The one-dimensional soft-Coulomb model of He–H–H

Four electrons on a continuous line repel by w(r) = 1/√(r² + 2.25), in atomic units. Fixed nuclei of charges 2, 1 and 1 at x = −3, 0 and 3 attract each with v(x) = −2/√((x + 3)² + 2.25) − 1/√(x² + 2.25) − 1/√((x − 3)² + 2.25). E is the lowest singlet. Nuclear repulsion is not included.

Bounds, including those on v, orbital energies and Onsager's cost, are rounded outwards (lower ones down, upper ones up). Gaps and the percentage recovered come from the printed numbers.

Cutting the line at ±16 with Neumann conditions can only lower E, and v ≥ −0.268 outside. With one, two, three or four electrons out there, their repulsion dropped and the rest bounded as below, the energy is at least −3.411 − 0.268 = −3.679, −2.697 − 2 × 0.268 = −3.233, −1.573 − 3 × 0.268 = −2.377 or −4 × 0.268 = −1.072. So a lower bound for |x| < 16 holds on the whole line, up to −3.679.

At the nuclei, v(−3) = −4/3 − 1/√11.25 − 1/√38.25 = −1.793, v(0) = −2/√11.25 − 2/3 − 1/√11.25 = −1.561 and v(3) = −2/√38.25 − 1/√11.25 − 2/3 = −1.288. Inside the cuts, orbitals 1 to 5 have energies of at least −1.573, −1.311, −1.074, −0.851, −0.652. Dropping w gives E ≥ −2 × 1.573 − 2 × 1.311 = −5.768.

Onsager: w is positive definite, so the four electrons with countercharges 1.5, 1 and 0.9 at −3, 0 and 3 have energy ≥ 0, self-terms included. In place of their repulsion, v becomes −0.5/√((x + 3)² + 2.25) − 0.1/√((x − 3)² + 2.25), at a cost of ½(4 + 1.5² + 1² + 0.9²)w(0) + 2.4w(3) + 1.35w(6) ≤ 3.621. The new levels inside the cuts give E ≥ −2 × 0.231 − 2 × 0.108 − 3.621 = −4.299, recovering 73% of w's effect (about 2.00).

A preliminary trial state gives E ≤ −3.76. Bazley's inequality w ≥ P[P(w + c)⁻¹P]⁻¹P − c holds for any projection P and shift c > 0. If P keeps the orbital products with energy under the cutoff −3.76 + 6c, all others stay at or above −3.76, and a finite matrix gives the bound. Projected singly, the pairs in the orbitals (1,1,2,2), even or odd under exchange, would trade means for harmonic means:
pair | number | ⟨w⟩ | 1/⟨1/(w + 0.05)⟩ − 0.05
(1,1) even | 1 | 0.494 | 0.452
(1,2) odd | 3 | 0.374 − 0.070 ≈ 0.304 | 0.275
(1,2) even | 1 | 0.374 + 0.070 ≈ 0.444 | 0.381
(2,2) even | 1 | 0.400 | 0.325
First order is about −5.768 + 0.494 + 3 × 0.304 + 0.444 + 0.400 ≈ −3.518. The cutoff −3.46 keeps 319 singlets and gives −3.769. The best trial state's main configurations in the first eight orbitals have these uncertified weights.
orbitals | energy | in that matrix's lowest state | in the best trial state
(1,1,2,2) | −2 × 1.573 − 2 × 1.311 = −5.768 | 0.4964 | 0.4950
(1,1,2,3) | −2 × 1.573 − 1.311 − 1.074 = −5.531 | 0.2063 | 0.2061
(1,1,2,4) | −2 × 1.573 − 1.311 − 0.851 = −5.308 | 0.1542 | 0.1546
(1,2,2,3) | −1.573 − 2 × 1.311 − 1.074 = −5.269 | 0.0757 | 0.0751
(1,2,3,3) | −1.573 − 1.311 − 2 × 1.074 = −5.032 | 0.0102 | 0.0105
(1,1,2,5) | −2 × 1.573 − 1.311 − 0.652 = −5.109 | 0.0096 | 0.0094
(1,2,3,4) | −1.573 − 1.311 − 1.074 − 0.851 = −4.809 | 0.0090 | 0.0091
all others | – | 0.0386 | 0.0402

Rayleigh–Ritz with walls at ±16 gives upper bounds, and gaps are relative to w's effect, 2.00.
c | cutoff | Neumann states | lower | upper | gap | time
0.05 | −3.46 | 319 | −3.7687 | −3.7659 | 0.14% | 0.17 s
0.2 | −2.56 | 1248 | −3.76697 | −3.76631 | 0.033% | 0.94 s
At the fixed cutoff −3.46, c = 0.0025 gives −3.7692, c = 0.025 gives −3.7689, c = 0.05 gives −3.7687 and c = 0.055 gives only the omitted states' −3.46 − 6 × 0.055 = −3.79. Altogether −3.76697 ≤ E ≤ −3.76631.

Moving the three nuclei gives:
spacings | nuclear repulsion | that plus E
2, 2 | 3w(2) + 2w(4) = 1.6682 | [−2.4828, −2.4815]
2.5, 2.5 | 3w(2.5) + 2w(5) = 1.4121 | [−2.5358, −2.5340]
3, 3 | 3w(3) + 2w(6) = 1.217808 | [−2.54917, −2.54850]
3.5, 3.5 | 3w(3.5) + 2w(7) = 1.0672 | [−2.5465, −2.5448]
4.5, 4.5 | 3w(4.5) + 2w(9) = 0.8517 | [−2.5297, −2.5267]
So along this path the total has a local minimum between (2.5, 2.5) and (3.5, 3.5).